Quantum free energy of scalar vibrations on the stacked kagome lattice with two types of bond at T = 1/10

The infinite stacked kagome lattice has sites A, B and C in each cell (r₁,r₂,r₃). With a bare letter meaning cell 0, the bonds of type 1 are the translates of A–A(0,0,1), A–B, A–C, B–B(0,0,1), B–C and C–C(0,0,1); those of type 2 are the translates of A–B(−1,0,0), A–C(0,−1,0) and B–C(1,−1,0). Each site has one displacement u, with mass 1. Bonds have energy ½κ(u − u′)², with κ = 1 on type 1 and 2 on type 2. With ħ and Boltzmann's constant 1, bound W, the excess of the quantum over the classical free energy per mode.

Bounds are rounded outwards (lower ones down, upper ones up), and the gaps between them come from the printed numbers.

W is the mean of g = T ln(sinh y/y), y = 5√x, over the eigenvalues x = ω² of D, the matrix of force constants. As a sum of T ln(1 + x/ν²) over Matsubara frequencies ν, g(x) has derivatives of alternating sign. The largest absolute row sum of D is 16, so x ≤ 16.

Summing the squares in a row of Dᵏ gives the diagonal of D²ᵏ.
D²: 8² + 2×2² + 4×1² = 76; D⁴: 76² + 2×28² + 2×16² + 2×15² + 4×4² + 12×2² + 2×1² = 8420; D⁶: 782² + 2×332² + 2×225² + 2×193² + 4×84² + 4×45² + 8×42² + 2×24² + 22×6² + 6×4² + 4×3² + 6×2² + 2×1² = 1060258.

For k = 0, 1, …, the moments mₖ = ⟨xᵏ⟩ begin 1, 8, 76, 782, 8420, 93438, 1060258, 12243582. The means of (16 − x)xᵏ begin 8, 52, 434, 4092, 41282, 434750.

A Gauss, Radau or Lobatto rule replaces the spectrum by a few weighted nodes with the same moments up to order K, fixing none, one or both ends of x's range as nodes. The others are the roots of a polynomial that is orthogonal under the weight which vanishes at those ends. The rule integrates a Hermite interpolant of g, whose remainder has one sign, so rules with a node at 0 give lower bounds and the others upper bounds.
K = 1: Lobatto gives (1/2) g(0) + (1/2) g(16), so W ≥ 0.815.
   Gauss gives g(8), so W ≤ 1.080.
K = 2: Radau gives (3/19) g(0) + (16/19) g(19/2), so W ≥ 1.009.
   Radau gives (16/19) g(13/2) + (3/19) g(16) ≈ 0.801 + 0.258, so W ≤ 1.059.
K = 3: Lobatto gives (24/217) g(0) + 0.814024 g(217/26) + (15/199) g(16) ≈ 0 + 0.902050 + 0.122948, so W ≥ 1.024.
   Gauss, from the roots of 2x² − 29x + 80, gives 0.3942 g((29 − √201)/4) + 0.6058 g((29 + √201)/4) ≈ 0.263 + 0.784, so W ≤ 1.047.
K = 4: Radau, from the roots of 120x² − 1982x + 7099, gives (363/7099) g(0) + 0.44717 g(5.2514) + 0.501695 g(11.2653) ≈ 0 + 0.37232 + 0.66567, so W ≥ 1.0379.
   Radau, from the roots of 192x² − 2542x + 6107, gives 0.3221 g(3.154) + 0.65298 g(10.086) + 0.02489 g(16) ≈ 0.1934 + 0.8111 + 0.0406, so W ≤ 1.0451.
K = 5: Lobatto, from the roots of 6107x² − 92684x + 292981, gives 0.03727 g(0) + 0.38017 g(4.4886) + 0.5699 g(10.69) + 0.01264 g(16) ≈ 0 + 0.2866 + 0.7329 + 0.0206, so W ≥ 1.0401.
   Gauss, from the roots of 363x³ − 7884x² + 48857x − 75538, gives 0.2077 g(2.325) + 0.4350 g(7.568) + 0.35725 g(11.826) ≈ 0.1018 + 0.4542 + 0.4879, so W ≤ 1.0439.
K = 6: Radau, from the roots of 37769x³ − 905212x² + 6485793x − 12882433, gives 0.01994 g(0) + 0.26271 g(3.2884) + 0.437434 g(8.55628) + 0.2799204 g(12.12233) ≈ 0 + 0.162071 + 0.492098 + 0.387927, so W ≥ 1.0420.
   Radau, from the roots of 87359x³ − 1761500x² + 9959239x − 13857807, gives 0.1746 g(2.074) + 0.38034 g(6.7371) + 0.440157 g(11.3528) + 0.004905 g(16) ≈ 0.07915 + 0.36975 + 0.58671 + 0.00800, so W ≤ 1.0437.

Gaps are relative to the last row's midpoint, W ≈ 1.04, and some odd K are skipped.
K | W ≥ | W ≤ | gap/W
6 | 1.0420 | 1.0437 | 0.16%
7 | 1.04242 | 1.04334 | 0.088%
8 | 1.04284 | 1.04329 | 0.043%
10 | 1.04303 | 1.04319 | 0.015%
12 | 1.043097 | 1.043152 | 0.0053%
14 | 1.043117 | 1.043139 | 0.0021%
16 | 1.0431256 | 1.0431343 | 0.00084%
These rules and 16 exact moments took 0.1 s. The Wigner–Kirkwood series begins 10/3 − 475/18 + 244375/567 − 6578125/756 ≈ −8293, with growing terms. At K = 8, knowing only x ≤ 32 gives W ≤ 1.04332, and having no ceiling W ≤ 1.04334, which multiply the gap by 1.1 and 1.1.

Doubling the mass of every A changes the moments to 1, 20/3, 337/6, 1583/3, 126547/24, …, and K = 16 then gives 0.921687 ≤ W′ ≤ 0.921700. The reduced isotopic partition-function ratio r per A has ln r = 3(W − W′)/T, so 3.64276 ≤ ln r ≤ 3.64342, where Bigeleisen and Mayer's first-order formula gives 16.7.